Josephson array at offset charge 1/2 on the hexagonal close-packed lattice: moment bootstrap

On the infinite hexagonal close-packed lattice, each site has a phase θ and an integer charge n = −i∂/∂θ. A site has 6 in-plane bonds and 6 interlayer bonds. With ν = n − 1/2 and θ_ij = θ_i − θ_j,
H = ½ Σ ν_i² − 0.2 Σ_in-plane cos θ_ij − 0.1 Σ_interlayer cos θ_ij.
Bound the ground-state energy per site, e.

Bounds and proved ranges are rounded outwards (lower ends down, upper ends up). Gaps come from the rounded bounds.

A first lower bound is an uncertainty relation. Let C + iS = 0.2 Σ_in-plane exp i(θ − θ_j) + 0.1 Σ_interlayer exp i(θ − θ_j) around a site, so that C² + S² ≤ 3.24. For A = ν − i(1/2)S, A†A ≥ 0 reads ν² ≥ ½C − ¼S². A site's energy is at least ½ν² − ½C ≥ (1/8)C² − ¼C − 0.405, so e ≥ −0.53. Using instead ν² ≥ 1/4 and C ≤ 1.8 gives −0.775.

Trial states give the upper bounds −0.281 from a mean-field product with ⟨n⟩ = 0.50 and |⟨exp iθ⟩| = 0.76; −0.284 from a product of clusters of 4 sites.

The bootstrap works with the moments of a large periodic lattice's ground state, which stays a ground state when averaged over the space group, complex conjugation, the global phase and (θ, ν) → (−θ, −ν). Let 1 be a neighbour of site 0 across an in-plane bond and 2 be a neighbour across an interlayer bond, with a prime for another such neighbour, and average over the choices. Products are Weyl-ordered. Then
e = ½⟨ν²⟩ − 0.6⟨cos(θ₀ − θ₁)⟩ − 0.3⟨cos(θ₀ − θ₂)⟩.
Minimizing this under constraints that the ground state obeys gives a lower bound. For any operators O, the matrix ⟨O†O′⟩ is positive (positivity), and ⟨[H, O]⟩ = 0 (stationarity). As no O can lower the energy, the matrix G(O, O′) = ½⟨O†[H, O′] + O′†[H, O]⟩ is positive too (stability). For example,
⟨[H, ν₀ exp i(θ₀ − θ₁)]⟩ = −0.1 − ½⟨cos(θ₁ − θ₁′)⟩ − 0.3⟨cos(θ₁ − θ₂)⟩ − ⟨ν₀ν₁ cos(θ₀ − θ₁)⟩ + ⟨ν₀² cos(θ₀ − θ₁)⟩ + 0.1⟨cos(2θ₀ − 2θ₁)⟩ + ½⟨cos(2θ₀ − θ₁ − θ₁′)⟩ + 0.3⟨cos(2θ₀ − θ₁ − θ₂)⟩ = 0
⟨[H, ν₀ exp i(θ₀ − θ₂)]⟩ = −0.05 − 0.6⟨cos(θ₁ − θ₂)⟩ − ¼⟨cos(θ₂ − θ₂′)⟩ − ⟨ν₀ν₂ cos(θ₀ − θ₂)⟩ + ⟨ν₀² cos(θ₀ − θ₂)⟩ + 0.05⟨cos(2θ₀ − 2θ₂)⟩ + 0.6⟨cos(2θ₀ − θ₁ − θ₂)⟩ + ¼⟨cos(2θ₀ − θ₂ − θ₂′)⟩ = 0
G(ν, ν) = 0.6⟨cos(θ₀ − θ₁)⟩ + 0.3⟨cos(θ₀ − θ₂)⟩
G(exp(iθ), exp(iθ)) = 1/2
G(ν exp(iθ), ν exp(iθ)) = 1/8 + (3/2)⟨ν²⟩ + 0.6⟨cos(θ₀ − θ₁)⟩ + 0.3⟨cos(θ₀ − θ₂)⟩
G(exp(iθ), ν exp(iθ)) = 1/4 + ⟨ν²⟩

The first rung is positivity for the operators 1, ν₀, and ν_j and exp ±iθ_0j for the 12 neighbours j of site 0. Later rungs add stationarity and stability, which grow with the moments in use, and these groups of operators (not counting any that the first rung has):
phases (13 operators): exp iθ within one step
doubles (24 operators): exp 2iθ_ij on bonds at site 0
kicks (74 operators): exp iθ_i times 1, ν_i, ν_j or exp iθ_ij on the same bonds
currents (48 operators): ν_i exp ±iθ_ij there
integers: ⟨O†N(N − 1)O′⟩ is positive for phase factors O, as N = n₀ or n₀ + n_j is a whole number
Each dual certificate is checked in interval arithmetic. Its residual is controlled by a priori bounds from ⟨ν²⟩ ≤ 2.1, which holds because e is at most the energy of n = 0.

Each row keeps the earlier constraints. Where there was a choice, the first column shows the gap that each candidate would leave, and the best was taken. Gaps to −0.284 are relative to the best trial state's gain over the state n = 0, which is 1/8 + 0.284 = 0.409.
gap if added | added | moments | largest matrix | e ≥ | gap | seconds (other candidates excluded)
– | first rung | 29 | 38 | −0.397 | 28% | 0.02
phases 28%, doubles 19%, kicks 13%, currents 14%, integers 28%, stationarity 28%, stability 28% | kicks | 112 | 74 | −0.339 | 13% | 0.1
phases 13%, doubles 13%, currents 13%, integers 13%, stationarity 13%, stability 13% | stationarity | 112 | 74 | −0.338 | 13% | 0.1
phases 13%, doubles 13%, currents 12%, integers 13%, stability 13% | currents | 150 | 86 | −0.335 | 12% | 0.2
phases 12%, doubles 12%, integers 12%, stability 11% | stability | 841 | 86 | −0.327 | 11% | 4
phases 11%, doubles 10%, integers 11% | doubles | 1179 | 110 | −0.326 | 10% | 9
phases 10%, integers 10% | integers | 1436 | 110 | −0.325 | 10% | 13
– | phases | 1436 | 110 | −0.325 | 10% | 12
The last rung has 106 stationarity equations. Its gap is 12% without stability, 11% without currents, 11% without stationarity, 11% without doubles and still 10% without any one of integers, kicks or phases.

Some optimal moments of the first and last rungs follow. They are uncertified, and quantities at an optimum use their unrounded values. Extremizing a moment on the last rung, with the energy held below the best trial state's, proves a range for it. A dash marks a first-rung moment that isn't in e, or a range that wasn't calculated.
moment | first rung | last rung | proved range
⟨ν²⟩ | 0.37 | 0.50 | 0.42 to 0.62
⟨cos(θ₀ − θ₁)⟩ | 0.65 | 0.64 | 0.54 to 0.67
⟨cos(θ₀ − θ₂)⟩ | 0.64 | 0.63 | 0.45 to 0.67
⟨ν₀ν₁⟩ | – | −0.045 | –
⟨cos(2θ₀ − 2θ₁)⟩ | – | 0.170 | –
At the last optimum, G(exp(iθ), ν exp(iθ))² ≤ G(exp(iθ), exp(iθ)) G(ν exp(iθ), ν exp(iθ)) reads 0.747² ≤ 0.500 × 1.44. In all, −0.325 ≤ e ≤ −0.284. Fitted to the last rung's moments, the operator A ≈ ν₀ − 0.16i Σ_in-plane sin θ_0j − 0.11i Σ_interlayer sin θ_0j + 0.02i Σ_in-plane sin 2θ_0j + 0.011i Σ_interlayer sin 2θ_0j has ⟨A†A⟩ = 0.0063 before rounding, against 0.50 for its first term alone, so its square is a nearly tight constraint.

With kicks, stationarity, currents, stability and doubles added, at other Josephson couplings:
factor | e ≥ | trial state's e | ⟨ν²⟩
1/4 | −0.011 | 0.055 | 0.009 to 0.32
1/2 | −0.081 | −0.042 | 0.07 to 0.43
2 | −0.948 | −0.915 | 0.71 to 0.87
4 | −2.363 | −2.282 | 1.09 to 1.24